Bose–Bose mixture on the diamond lattice at filling 3/4 + 1/4

Each site of the infinite diamond lattice holds any number of bosons a and b, with n = n_a + n_b. A site has 4 neighbours.
H = −Σ_⟨ij⟩ K_ij + Σ u_i, with K_ij = a_i†a_j + ½b_i†b_j + h.c. and u = 2n_a(n_a − 1) + 2n_b(n_b − 1) − 2n_a n_b.
Bound e, the lowest energy per site at mean density ⟨n_a⟩ = 3/4 and ⟨n_b⟩ = 1/4.

Bounds and percentage ranges are rounded outwards (lower ends down, upper ends up). Gaps and other percentages come from the printed numbers.

Anderson's bound writes H as a sum of overlapping cluster Hamiltonians h, each at least its lowest level. A chemical potential handles the density: replacing u by v = u + 3.18n shifts e by 3.18. Each h conserves N = Σ n, so small N can be diagonalized (levels at or near the minimum are rounded down, to certified floors). For the tail of large N, h is bounded by a sum of one-site floors, since K_ij ≤ κ_i + κ_j with κ = n_a + ½n_b, and minimizing over the composition gives u ≥ ½n² − 2n. Of the coefficients of n_a and n_b, the lower is used for n.
A bond has h = −K₁₂ + ¼(v₁ + v₂). On |ab, a⟩, |a², b⟩, |a²b, 0⟩ (symmetrized) it is [1.385, −√2, −√2; −√2, 3.385, −1/2; −√2, −1/2, 2.385]. For N = 0…4 the lowest levels, with their (N_a, N_b), are 0, −0.2051 (1, 0), −0.181 (1, 1), −0.203 (2, 1), −0.026 (2, 2), and none is below 0.179 from there to N = 10. For whole n the floor is 0.125n² − 0.705n ≥ 0.7n − 3.93 on each end, so h ≥ 0.7N − 7.86, which is at least −0.16 from N = 11 on. So e ≥ −3.18 + 2 × (−0.2051) ≥ −3.591.

Trial states bound e from above. The best Gutzwiller product of one-site states that was found has probabilities P(0), P(1), … ≈ 0.332, 0.408, 0.197, 0.054, 0.008, 0.001, <0.001, … with |⟨a⟩| = 0.83 and |⟨b⟩| = 0.48. From its unrounded amplitudes, on-site energy 0.196 and hopping −3.243 give e ≤ −3.047. Products of clusters of 2 sites, holding 1/4 of the bonds, give −3.057.

In the table, a cluster's bonds first have equal weights within a class, each with its share of its ends. Then each u, n_a, n_b and bond gets its own weight. The chemical potential is optimized for every entry. Sectors up to the listed N are certified one by one, on symmetric states, which hold the lowest level by Perron–Frobenius. Gaps from the reweighted bounds to −3.057 are relative to T = 3.24, the size of the hopping energy in the cluster product.
clusters | sites | N ≤ | states in the largest sector | e ≥ (equal) | e ≥ (reweighted) | gap | seconds
bonds | 2 | 18 | 50 | −3.589 | −3.589 | 16% | 0.4
pairs of adjacent bonds | 3 | 27 | 6328 | −3.394 | −3.390 | 10% | 38

Once averaged over the lattice's symmetries, a state has the same ⟨n⟩, ⟨u⟩ and ⟨K⟩ throughout each class, and reweighting exploits that. The optimum of the equally weighted pairs of adjacent bonds has these uncertified averages:
part | averages | its best share of the class's u or K
α: 1 site of degree 2 | ⟨n⟩ = 1.02, ⟨u⟩ = 0.007 | 0.59
β: 2 sites of degree 1 | ⟨n⟩ = 0.98, ⟨u⟩ = −0.052 | 0.41
2 bonds α–β | ⟨K⟩ = 1.69 | 1.00
After reweighting, ⟨u⟩ = −0.019 on sites and ⟨K⟩ = 1.69 on bonds. Leaving the weights of n or of u unoptimized gives −3.393 or −3.393. With all weights free, also making equivalent sites agree on every P(n) up to n = 4 adds nothing visible. At the reweighted optimum (−3.390) the 3-site cluster has N = 2, 3 and 4 with weights 0.25, 0.50 and 0.25, and P(n) ≈ 0.298, 0.450, 0.207, 0.043, 0.002, <0.001, … on a site of degree 2, against 0.331, 0.409, 0.197, 0.054, 0.008, 0.001, <0.001, … in the cluster product. Thus −3.390 ≤ e ≤ −3.057, and the Gutzwiller bound is too high by 0.30% to 11% of T.

With the hopping scaled by s, using reweighted bonds:
s | e ≥ | Gutzwiller e ≤
1/4 | −1.110 | −0.849
1/2 | −1.902 | −1.496
3/4 | −2.737 | −2.249
5/4 | −4.448 | −3.867
3/2 | −5.313 | −4.701
2 | −7.048 | −6.392
As e is concave in s, the true hopping energy at s = 1 is at least (−7.048 + 3.057)/1 = −3.991 and at most (−3.057 + 1.11)/0.75 = −2.596.